Which solvable potential comes closest to a potential that changes its power?

In the continuum in three dimensions, H = −∇² + V(r) (ħ = 1, mass ½), with V(r) = 4√(1 + r⁴). With n radial nodes, bound the levels (n = 0, ℓ = 0), (n = 1, ℓ = 0), (n = 1, ℓ = 1) and (n = 2, ℓ = 0) by pointwise comparison with solvable potentials. Errors, in brackets, are relative to the kinetic energy.

Bounds are rounded outwards (lower ones down, upper ones up). Errors and the gap come from the printed numbers.

Let U be V plus the centrifugal term. If U − W ≥ c everywhere, min–max puts each level above c plus W's level, and U − W ≤ c puts it below. Each c is proved in interval arithmetic, for rounded parameters. Only some of the forms tried are listed. On each side the last is the best, leaving aside any that barely improves on a simpler one. Errors are measured from the middle of the node count's interval.

For n = 0, ℓ = 0, U = 4√(1 + r⁴), and a validated node count gives 8.212 < E < 8.213, with a kinetic energy near 2.56.
- The oscillator form, W = s(s − 1)/r² + b²r², has the level b(4n + 2s + 1). With s = 1 and b = 1.64: W = 2.6896r² and U − W ≥ 2.96, tightest at r ≈ 0.95. Adding 1.64·3 ≈ 4.920 gives E ≥ 7.88 (13%).
- From below, the search found no gain from moving s away from 1 in the oscillator form.
- Oscillator, with s = 1 and b = 2: W = 4r² and U − W ≤ 4, tightest at r = 0. Adding 2·3 ≈ 6.000 gives E ≤ 10.00 (70%).
- Pseudoharmonic, with s = 1.31 and b = 2: W = 0.4061/r² + 4r² and U − W ≤ 1.693, tightest at r ≈ 0.63. Adding 2·3.62 ≈ 7.240 gives E ≤ 8.94 (28%).
- The trigonometric Rosen–Morse form, W = s(s − 1)α²/sin²(αr) − bα cot(αr), has the level −b²/(2n + 2s)² + α²(n + s)² inside a wall at π/α. With α = 1.5, s = 1.48 and b = 2.41: W = 1.5984/sin²(1.5r) − 3.615 cot(1.5r) and U − W ≤ 4.572, tightest at r ≈ 0.52 and 1.3. Adding 2.22² − (2.41/2.96)² ≈ 4.265 gives E ≤ 8.84 (25%).
The gap is 38%. This is how far the two best curves lie from U:
r | 0.24 | 0.5 | 0.84 | 1.2 | 1.7
probability inside r | 2% | 15% | 50% | 82% | 98%
oscillator, below | 0.89 | 0.49 | 0.04 | 0.18 | 1.50
trigonometric Rosen–Morse, above | 3.84 | 0.01 | 0.28 | 0.09 | 2.86

For n = 1, ℓ = 0, U = 4√(1 + r⁴), and a validated node count gives 15.602 < E < 15.603, with a kinetic energy near 6.65.
- Oscillator, with s = 1 and b = 1.88: W = 3.5344r² and U − W ≥ 1.872, tightest at r ≈ 1.4. Adding 1.88·7 ≈ 13.160 gives E ≥ 15.03 (8.6%).
- Oscillator, with s = 1 and b = 2: W = 4r² and U − W ≤ 4, tightest at r = 0. Adding 2·7 ≈ 14.000 gives E ≤ 18.00 (36%).
- Pseudoharmonic, with s = 1.31 and b = 2: W = 0.4061/r² + 4r² and U − W ≤ 1.693, tightest at r ≈ 0.63. Adding 2·7.62 ≈ 15.240 gives E ≤ 16.94 (20%).
- Trigonometric Rosen–Morse, with α = 1.2, s = 1.67 and b = 4.72: W = 1.611216/sin²(1.2r) − 5.664 cot(1.2r) and U − W ≤ 7.448, tightest at r ≈ 0.44 and 1.8. Adding 3.204² − (4.72/5.34)² ≈ 9.484 gives E ≤ 16.94 (20%).

For n = 1, ℓ = 1, U = 4√(1 + r⁴) + 2/r², and a validated node count gives 19.328 < E < 19.329, with a kinetic energy near 8.64.
- Oscillator, with s = 2 and b = 1.92: W = 2/r² + 3.6864r² and U − W ≥ 1.552, tightest at r ≈ 1.5. Adding 1.92·9 ≈ 17.280 gives E ≥ 18.83 (5.8%).
- Oscillator, with s = 2 and b = 2: W = 2/r² + 4r² and U − W ≤ 4, tightest at r = 0. Adding 2·9 ≈ 18.000 gives E ≤ 22.00 (31%).
- Trigonometric Rosen–Morse, with α = 1, s = 2.81 and b = 8.85: W = 5.0861/sin²(r) − 8.85 cot(r) and U − W ≤ 6.839, tightest at r ≈ 0.64 and 1.9. Adding 3.81² − (8.85/7.62)² ≈ 13.167 gives E ≤ 20.01 (7.9%).
- Pseudoharmonic, with s = 2.33 and b = 2: W = 3.0989/r² + 4r² and U − W ≤ 0.561, tightest at r ≈ 0.96. Adding 2·9.66 ≈ 19.320 gives E ≤ 19.89 (6.5%).

For n = 2, ℓ = 0, U = 4√(1 + r⁴), and a validated node count gives 23.306 < E < 23.307, with a kinetic energy near 10.7.
- Oscillator, with s = 1 and b = 1.94: W = 3.7636r² and U − W ≥ 1.354, tightest at r ≈ 1.7. Adding 1.94·11 ≈ 21.340 gives E ≥ 22.69 (5.8%).
- Oscillator, with s = 1 and b = 2: W = 4r² and U − W ≤ 4, tightest at r = 0. Adding 2·11 ≈ 22.00 gives E ≤ 26.0 (25%).
- Trigonometric Rosen–Morse, with α = 1, s = 2.01 and b = 8.33: W = 2.0301/sin²(r) − 8.33 cot(r) and U − W ≤ 10.61, tightest at r ≈ 0.46 and 2.2. Adding 4.01² − (8.33/8.02)² ≈ 15.00 gives E ≤ 25.7 (22%).
- Pseudoharmonic, with s = 1.32 and b = 2: W = 0.4224/r² + 4r² and U − W ≤ 1.66, tightest at r ≈ 0.64. Adding 2·11.64 ≈ 23.28 gives E ≤ 25.0 (16%).

By these comparisons, the step from (n = 1, ℓ = 1) up to (n = 2, ℓ = 0) is between 2.8 and 6.2, which proves their order.